Three different atoms in a one-dimensional trap

Atoms A, B and C of masses 3, 1 and 6 move on a continuous line, each in a harmonic trap with ħ = ω = 1. Pairs repel by gδ(x − x′), with g(AB) = 1, g(AC) = 5 and g(BC) = 5. E is the lowest level of even parity of the internal motion, without the centre of mass's ½.

Bounds are rounded outwards (lower ones down, upper ones up). Gaps come from the printed numbers.

In mass-scaled coordinates this is a plane oscillator, where a pair of reduced mass μ makes a δ line of strength γ = g√μ: 1√(3/4) = 0.86603 for AB, 5√2 = 7.0711 for AC and 5√(6/7) = 4.6291 for BC. Each ordering fills a wedge of angle φ, with cos²φ = (3/4) × 2/3² = 1/6 (65.91°) for BAC, cos²φ = (3/4) × (6/7)/1² = 9/14 (36.70°) for ABC and cos²φ = 2 × (6/7)/6² = 1/21 (77.40°) for ACB. Free levels are 1, 3, 3, 3, 5, 5, 5, 5, …, and hard cores on all three pairs give 1 + 180°/77.40° in ACB, so 1 ≤ E ≤ 3.326.

In the free state with (0, 0) quanta along and across AB, √π V = 0.86603 + 7.0711 + 4.6291 ≈ 12.566, so first order estimates 1 + 12.566/√π = 8.090, beyond even the hard-core value.

Weinstein weakens each line by letting it act on only n Hermite modes. With G their free resolvent, each negative eigenvalue of 1/γ + G(ε) is a level lifted above ε. Take ε = 2.33 and the mode exp(−x²/2), which leaves 1.83 for the motion across. On one line G = Γ(−0.665)/2Γ(−0.165) = 0.29334. Between lines √π G = Σⱼ C(2j, j) 4⁻ʲ cos²ʲφ/(2j + 1 − ε):
AB and AC: −1/1.33 + (1/12)/0.67 + (1/96)/2.67 + (5/3456)/4.67 + 0.000211/6.67 + …, so the whole series gives G = −0.35163
AB and BC: −1/1.33 + (9/28)/0.67 + (243/1568)/2.67 + 0.0830/4.67 + 0.0467/6.67 + …, so G = −0.10330
AC and BC: −1/1.33 + (1/42)/0.67 + (1/1176)/2.67 + 3.37×10⁻⁵/4.67 + 1.41×10⁻⁶/6.67 + …, so G = −0.40397.
On AB, AC and BC, 1/γ + G = [[1.15470 + 0.29334, −0.35163, −0.10330], [−0.35163, 0.14142 + 0.29334, −0.40397], [−0.10330, −0.40397, 0.21602 + 0.29334]], with eigenvalues −0.0096, 0.843 and 1.56. Of one free level under 2.33, none can stay, so E ≥ 2.33. At 2.38, [[1.500, −0.331, −0.065], [−0.331, 0.487, −0.387], [−0.065, −0.387, 0.561]] lifts zero of one, too few.

Rayleigh–Ritz with polynomials in each wedge's polar coordinates gives upper bounds. Gaps are relative to the shift from 1, about 1.88.
n | trial functions | lower | upper | gap | time
1 | 7 | 2.33 | 3.10 | 41% | 0.12 s
2 | 19 | 2.835 | 2.883 | 2.6% | 0.14 s
4 | 61 | 2.8738 | 2.8801 | 0.34% | 0.17 s
8 | 127 | 2.8786 | 2.8801 | 0.080% | 0.25 s
16 | 271 | 2.87966 | 2.88004 | 0.020% | 0.57 s
32 | 433 | 2.87992 | 2.88004 | 0.0064% | 1.6 s
So 2.87992 ≤ E ≤ 2.88004. Eight modes give 2.537 without AB (whose trial ⟨V⟩ is 0.193), 1.943 without AC (whose trial ⟨V⟩ is 0.152) and 2.136 without BC (whose trial ⟨V⟩ is 0.147).

The same methods enclose the other low levels of this symmetry.
level | free | bounds (lower at n = 8) | all cores hard
second | 3 | [3.230647, 3.230653] | 1 + 180°/65.91° ≈ 3.731 in BAC
third | 3 | [4.49953, 4.49983] | 3 + 180°/77.40° ≈ 5.326 in ACB
fourth | 3 | [4.7884, 4.7930] | 1 + 360°/77.40° ≈ 5.651 in ACB
fifth | 5 | [5.212911, 5.212935] | 3 + 180°/65.91° ≈ 5.731 in BAC
sixth | 5 | [5.432765, 5.432769] | 1 + 180°/36.70° ≈ 5.905 in ABC

Scaling all couplings:
g(AB), g(AC), g(BC) | lower at n = 16 | upper
0.1, 0.5, 0.5 | 1.565965 | 1.566026
0.5, 2.5, 2.5 | 2.49684 | 2.49727
2, 10, 10 | 3.15327 | 3.15348
10, 50, 50 | 3.300973 | 3.301022